Classical spins with compass terms on the 1/5-depleted square lattice, with J₁, K₁ and J₁′

The infinite 1/5-depleted square lattice consists of the integer points (x, y) with x + 2y not divisible by 5, with metric R² = x² + y². Each site has a classical unit vector S in three dimensions, and each pair of class 1 has the energy J₁ S·S′ + K₁(n·S)(n·S′) and each pair of class 1′ has the energy J₁′ S·S′. For the separation (x, y) from S to S′, n is the shortest integer vector along (x, y, 0).

class | R² | example | pairs per site
1 | 1 | (1,0) to (2,0) | 1
1′ | 1 | (0,1) to (1,1) | 1/2

Bound the ground-state energy per site, E₀, for (J₁, K₁, J₁′) = (−4, −1, 2), (6, 4, 1), (6, −1, −1) and (−2, 4, 1).

Lower bounds given as decimals are rounded down. Gaps come from the printed bounds.

The Luttinger–Tisza method relaxes |S| = 1 on every site to ⟨|S|²⟩ = 1 on average. The energy is then a quadratic form in Fourier modes, so E₀ ≥ min λ(k), where λ is the lowest eigenvalue of Λ = ½ Σ M e^(ik·r), summed over the separations r from one sublattice to another, with M the matrix of a bond S·MS′. Here k·r = ux + vy, and the sublattices are those of (0,1), (0,2), (1,0) and (1,1). The nonzero upper entries are
Λ(1x,2x) = Λ(1z,2z) = Λ(3x,4x) = Λ(3z,4z) = (1/2)J₁ e^(iv)
Λ(1x,3x) = Λ(2x,4x) = (1/2)J₁ e^(−iu) + (1/2)K₁ e^(−iu)
Λ(1x,4x) = Λ(1y,4y) = Λ(1z,4z) = (1/2)J₁′ e^(iu)
Λ(1y,2y) = Λ(3y,4y) = (1/2)J₁ e^(iv) + (1/2)K₁ e^(iv)
Λ(1y,3y) = Λ(1z,3z) = Λ(2y,4y) = Λ(2z,4z) = (1/2)J₁ e^(−iu)
Λ(2x,3x) = Λ(2y,3y) = Λ(2z,3z) = (1/2)J₁′ e^(iv)

Symmetric points of the zone, with some exact eigenvalues, are:
k₁ = (0°, 0°): (−K₁ − J₁′)/2 (×2), (J₁′ − 2J₁ − K₁)/2 (×2), −J₁′/2 (×2), (J₁′ − 2J₁)/2, (K₁ − J₁′)/2 (×2), (2J₁ + J₁′)/2, (2J₁ + K₁ + J₁′)/2 (×2)
k₂ = (36°, 72°): −J₁′/2, J₁′/2, and ten more
k₃ = (108°, 36°): (−2J₁ − K₁ − J₁′)/2 (×2), (−2J₁ − J₁′)/2, (J₁′ − K₁)/2 (×2), (2J₁ − J₁′)/2, J₁′/2 (×2), (2J₁ + K₁ − J₁′)/2 (×2), (K₁ + J₁′)/2 (×2)

For (−4, −1, 2), the largest singular value of M is 5 in class 1 and 2 in class 1′, so term by term E₀ ≥ −5 − (1/2)·2 = −6.
In floating point, λ = −7/2, −4.6098, −11/2 at the symmetric points. The least found is −11/2, at k₃. A grid of N steps along each reciprocal period misses at most B(2π/N)²/8, where B sums bounds on Λ's second derivatives in those phases. With B = 32/25, the grids N = 8, 64, 8192 (refined only where needed, in interval arithmetic) each have the least λ = −11/2, and so prove E₀ ≥ −5.599, −5.5016, −5.5001, in 0.3 s.
Collinear spins with periods (3,1), (−1,3), pointing along [1,0,0] at (1,0), (2,0), (1,1), (2,1); [−1,0,0] at (0,1), (0,2), (3,0), (2,2), have energies per site, coupling by coupling, of (−4, −1/2, −1) and E = −11/2. So −5.5001 ≤ E₀ ≤ −11/2. Relative to the size of the upper bound, the gaps were 9.1% (terms) and 0.0018% (Luttinger–Tisza, all from the grid and rounding).

For (6, 4, 1), the largest singular value of M is 10 in class 1 and 1 in class 1′, so term by term E₀ ≥ −10 − (1/2)·1 = −21/2.
Here λ = −15/2, −8.0156, −17/2 at the symmetric points. The least found is −17/2, at k₃. With B = 2, the grids N = 8, 64, 8192 each have the least λ = −17/2, and so prove E₀ ≥ −8.66, −8.5025, −8.5001, in 0.1 s.
Collinear spins with periods (3,1), (−1,3), pointing along [0,−1,0] at (1,0), (0,1), (3,0), (2,1); [0,1,0] at (2,0), (1,1), (0,2), (2,2), have energies (−6, −2, −1/2) and E = −17/2. So −8.5001 ≤ E₀ ≤ −17/2. The gaps were 24% (terms) and 0.0012% (Luttinger–Tisza, all from the grid and rounding).

For (6, −1, −1), the largest singular value of M is 6 in class 1 and 1 in class 1′, so term by term E₀ ≥ −6 − (1/2)·1 = −13/2.
Here λ = −13/2, −6.0208, −11/2 at the symmetric points. The least found is −13/2, at k₁.
Collinear spins with periods (2,−1), (1,2), pointing along [0,0,1] at (1,0), (0,2); [0,0,−1] at (0,1), (1,1), have energies (−6, 0, −1/2) and E = −13/2. So E₀ = −13/2.

For (−2, 4, 1), the largest singular value of M is 2 in class 1 and 1 in class 1′, so term by term E₀ ≥ −2 − (1/2)·1 = −5/2.
Here λ = −5/2, −2.0616, −5/2 at the symmetric points. The least found is −5/2, at k₁ and k₃.
Collinear spins with periods (2,−1), (1,2), pointing along [0,−1,0] at (1,0), (0,1); [0,1,0] at (1,1), (0,2), have energies (0, −2, −1/2) and E = −5/2. So E₀ = −5/2.